Is there a gap in a qubit chain with the move 101 ↔ 110?

Each site of an infinite chain has the states |0⟩, |1⟩, and H = Σhᵢ, where hᵢ acts on 3 consecutive sites as P₁ + (1/2)P₂, with orthogonal projectors on
P₁: 2|101⟩ − |110⟩
P₂: the span of |010⟩, |100⟩
Bound Δ, the infimum of the positive spectrum over all finite defects and domain walls between zero-energy states.

All bounds are rounded outwards (lower ones down, upper ones up).

The moves conserve the count N(1). Up to period 3, the repeating patterns on which no term acts are 0 and 1.

Upper bounds. H maps a finite defect in such patterns only to other shapes and positions of it, and any positive level among these is at least Δ (z is the Bloch phase per step, tried at ±1). A search of hundreds of defects for low levels gave these examples:
- …000 1 000… cannot move. On it H = 1.
- …000 11 000… and …000 101 000… form a closed class, which stays in place. On it 10H = [[7,−4], [−4,23]]. Here the lowest level is (15 − 4√5)/10 ≤ 0.6056.
- …111 0 111… only hops, in steps of 1. On it 5H = 5 − 2z − 2z⁻¹. At z = 1 this is 1/5.

On 4 sites, h₁+h₂ splits the strings on which it acts into connected classes:
0010 (and 2 more with this spectrum): 1/2
0100: 1
0101 0110: [[13,−4], [−4,2]]/10, characteristic polynomial 10x² − 15x + 1, eigenvalues (15 − √185)/20, (15 + √185)/20
1010 1100: [[13,−4], [−4,7]]/10, eigenvalues 1/2, 3/2
1011 1101 1110: [[4,−2,0], [−2,5,−2], [0,−2,1]]/5, eigenvalues 0, 3/5, 7/5

On 5 sites, h₁+h₂+h₃ has these classes:
00010 (and 3 more with this spectrum): 1/2
00100 (and 3 more with this spectrum): 1
00101 00110: [[13,−4], [−4,2]]/10, characteristic polynomial 10x² − 15x + 1, eigenvalues (15 − √185)/20, (15 + √185)/20
01010 01100 (and 1 more with this spectrum): [[18,−4], [−4,7]]/10, characteristic polynomial 10x² − 25x + 11, eigenvalues (25 − √185)/20, (25 + √185)/20
01011 01101 01110: [[13,−4,0], [−4,10,−4], [0,−4,2]]/10, characteristic polynomial 50x³ − 125x² + 72x − 1, eigenvalues 0.0142, 0.869, 1.62
10101 10110 11001 11010 11100: [[21,−4,−4,0,0], [−4,10,0,−4,0], [−4,0,7,0,0], [0,−4,0,15,−4], [0,0,0,−4,7]]/10, eigenvalues 0.450, 0.579, 0.843, 1.79, …
10111 11011 11101 11110: [[4,−2,0,0], [−2,5,−2,0], [0,−2,5,−2], [0,0,−2,1]]/5, characteristic polynomial x(x − 1)(25x² − 50x + 17), eigenvalues 0, (5 − 2√2)/5, 1, (5 + 2√2)/5

Lower bounds. Let εₘ be the least nonzero level of m consecutive terms with open ends. Terms more than 2 apart commute, so their products are ≥ 0, and ‖h‖ ≤ 1. Squaring the block and adding its translates, as Knabe did, then gives Δ ≥ (mεₘ − 2²)/(m − 2), which no length below makes positive. A semidefinite program also looks for a γ for which H² − γH splits into positive m-term pieces and positive distant products, so Δ ≥ γ.
m | largest matrix | εₘ ≥ | in the class of | unknowns in the program | γ | seconds
3 | 5 | 0.0142 | 01011 | 13 | none | 0.04
4 | 9 | 0.00331 | 010111 | 44 | none | 0.05
5 | 14 | 0.000808 | 0101111 | 133 | none | 0.08
6 | 28 | 0.000200 | 01011111 | 411 | none | 0.2
7 | 48 | 0.00004 | 010111111 | 1271 | none | 0.9
8 | 90 | 0.00001 | 0101111111 | 4141 | none | 14
9 | 165 | 0.000003 | 01011111111 | – | not run | 0.4

So Δ ≤ 1/5, and none of these lower bounds is positive.